Moment hierarchy for the spin-1/2 XXZ model in a field on a bond-depleted simple cubic lattice, J = (1, 0.5, 1), Δ = 3, h = 2

Spins 1/2 with Pauli matrices X, Y, Z sit on an infinite simple cubic lattice with 4/9 of its bonds removed. Its 3D cell has three sites (A, B1, B2), and A(1,0,0) is A shifted by (1,0,0) cells. Each cell's five bonds form three symmetry classes:
class 1, J₁ = 1: A–A(1,0,0) (making chains)
class 2, J₂ = 0.5: B1–B2, B1–B2(0,1,0) (making chains)
class 3, J₃ = 1: A–B1, A–B2(0,0,−1) (making three-site paths)
H = Σ J (XᵢXⱼ + YᵢYⱼ + Δ ZᵢZⱼ) − h Σ Zᵢ counts each bond once, with Δ = 3 and h = 2. Bound the ground-state energy per site, e.

Bounds and proved ranges are rounded outwards (lower ends down, upper ends up), and the levels in the term-by-term sum down. Gaps and percentages come from the printed numbers.

Let t₁, t₂, t₃ be the means of ⟨XX + YY⟩ over each class, z₁, z₂, z₃ those of ⟨ZZ⟩ over each class and m(A), m(B) those of ⟨Z⟩ over each letter's sites. Then e = (1/3)t₁ + (1/3)t₂ + (2/3)t₃ + z₁ + z₂ + 2z₃ − (2/3)m(A) − (4/3)m(B). Averaged over spin rotations about z, a bond has ⟨XX⟩ = ⟨YY⟩ = t/2. Let each bond take the field 0.5 |J| from an A site and |J| from a B site. One bond splits into blocks with ZZ = −1 and 1, with levels −5, −1, 2, 4 in class 1; −2.5, −0.5, 0.5, 2.5 in class 2; −3 ± √4.25, 1.5, 4.5 in class 3. Term by term, e ≥ −(1/3) × 5 − (2/3) × 2.5 − (2/3) × 5.0616 > −6.7078.

Any state bounds e from above. These repeat a unit along the given cell vectors, perhaps with commuting or disjoint gates on top, so that interval arithmetic can evaluate them on the infinite lattice.
optimized unit | repeated by | e ≤
six unentangled spins | (2,0,0) (1,0,−1) (0,1,0) | −4 + 10⁻⁶
six spins with 10 commuting gates exp(−iθSᶻSᶻ), one a bond, in local axes | (2,0,0) (1,0,−1) (0,1,0) | −4.1797
one 15-site and one 9-site cluster | (2,1,0) (1,−1,1) (1,−2,−1) | −4.1373
one 12-site cluster joined by three 4-site gates | (2,1,0) (1,0,1) (1,−1,−1) | −4.1690

The matrix ⟨P†Q⟩ over any list of operators is positive semidefinite in every state. A ground state averaged over symmetries keeps its energy, so entries can be equated under translations and 4 point operations, and many vanish or coincide by spin symmetries and time reversal. Optimizing over the remaining entries, or moments, is a semidefinite program, whose dual certificate is verified in interval arithmetic. Lists are centred on A and B1, with 1 included, and reach is the sum of an operator's sites' distances from the centre, in bonds. For example, with A, A(1,0,0), B1, A(−1,0,0) as sites 0 to 3, the matrix's real part includes
P \ Q | X₀ | X₁ | X₂ | iZ₀Y₂ | iZ₀Y₃
X₀ | 1 | (1/2)t₁ | (1/2)t₃ | (1/2)t₃ | (1/2)t₁
X₁ | (1/2)t₁ | 1 | ⟨X₁X₂⟩ | 0 | 0
X₂ | (1/2)t₃ | ⟨X₁X₂⟩ | 1 | −z₃ | 0
iZ₀Y₂ | (1/2)t₃ | 0 | −z₃ | 1 | ⟨X₁X₂⟩
iZ₀Y₃ | (1/2)t₁ | 0 | 0 | ⟨X₁X₂⟩ | 1

rung | operators added (how many at each centre) | moments | e ≥ | relative gap to −4.1797 | seconds
1 | X, Y, Z to reach 1 (15+12); H's own bond strings to reach 1 (12+9) | 36 | −4.4294 | 6.0% | <0.1
2 | X, Y, Z to reach 2 (45+33); H's own bond strings to reach 3 (42+30) | 411 | −4.4294 | 6.0% | 0.2
3 | other Pauli strings on bonds to reach 1 (24+18) | 459 | −4.2716 | 2.2% | 0.2
4 | products of spins two steps apart to reach 2 (144+90) | 1180 | −4.2163 | 0.88% | 1
5 | three-spin products to reach 2 (162+81) | 1351 | −4.2034 | 0.57% | 2
6 | three-spin products to reach 3 (432+270) | 2931 | −4.1902 | 0.25% | 13
Three-spin products live on connected triples.

Starting from rung 5's −4.2034, each group of operators is either dropped or extended by one shell, and the extensions' gains were used to choose rung 6:
operators | e ≥ if dropped | next reach (how many) | moments | e ≥ if extended
X, Y, Z | −4.2038 | 3 (111+87) | 2835 | −4.2004
H's own bond strings | −4.2059 | not run | – | –
other Pauli strings on bonds | −4.2037 | 3 (84+60) | 2216 | −4.1970
products of spins two steps apart | −4.2214 | not run | – | –
three-spin products | −4.2163 | 3 (432+270) | 2931 | −4.1902
Dropping products of spins two steps apart costs most, 0.018 or 76% of that rung's gap. Of the extensions that were run, that of three-spin products gains most, 0.0132 or 56% of that rung's gap. Adding other Pauli strings on bonds gained 0.1578 at first, but only 0.0003 of that is lost by dropping them now.

Rung 6 raises the −6.7078 found by hand to −4.1902, with a separate certificate that isn't printed. So −4.1902 ≤ e ≤ −4.1797, which is 0.1797 to 0.1902 below the unentangled state's −4. Diagonalizing 12 sites with periods (2,1,0) (1,0,1) (1,−1,−1) gives an uncertified −4.1869. Minimizing and maximizing a mean under rung 5 and e ≤ −4.1797 bounds it too.
symmetry-averaged mean | rung 6, uncertified | best trial state | proved range
t₁ | −0.224 | −0.206 | −0.414 to −0.057
t₂ | −0.245 | −0.209 | −0.463 to −0.096
t₃ | −0.347 | −0.316 | not run
z₁ | −0.928 | −0.938 | not run
z₂ | −0.956 | −0.963 | not run
z₃ | −0.958 | −0.965 | not run
m(A) | 0.0003 | −0.0001 | not run
m(B) | 0.001 | 0.0001 | −0.015 to 0.024
XX on A–B1(1,0,0) (2 steps) | 0.012 | not run | −0.010 to 0.045
XX on A–B1(0,0,−1) (2 steps) | 0.013 | not run | −0.015 to 0.055
XX on A–B1(0,1,0) (3 steps) | −0.009 | not run | −0.205 to 0.172
XX on A–B1(1,0,−1) (3 steps) | −0.009 | not run | not run
XX on A–A(0,1,0) (4 steps) | 0.017 | not run | not run

At other values of h, rung 5 and a state with commuting gates, its repeating unit and angles chosen afresh for each row, give these bounds, beside some of the rung's uncertified means:
h | e ≥ | e ≤ | relative gap | m(A) | m(B) | XX on A–B1(1,0,0)
0.5 | −4.2020 | −4.1797 | 0.53% | 0.0004 | 0.001 | 0.01
1 | −4.2023 | −4.1797 | 0.54% | 0.001 | 0.001 | 0.01
1.5 | −4.2027 | −4.1797 | 0.55% | 0.001 | 0.001 | 0.01
2.5 | −4.2043 | −4.1797 | 0.59% | 0.002 | 0.002 | 0.01
3 | −4.2053 | −4.1797 | 0.61% | 0.002 | 0.003 | 0.02
4 | −4.2091 | −4.1797 | 0.70% | 0.002 | 0.01 | 0.02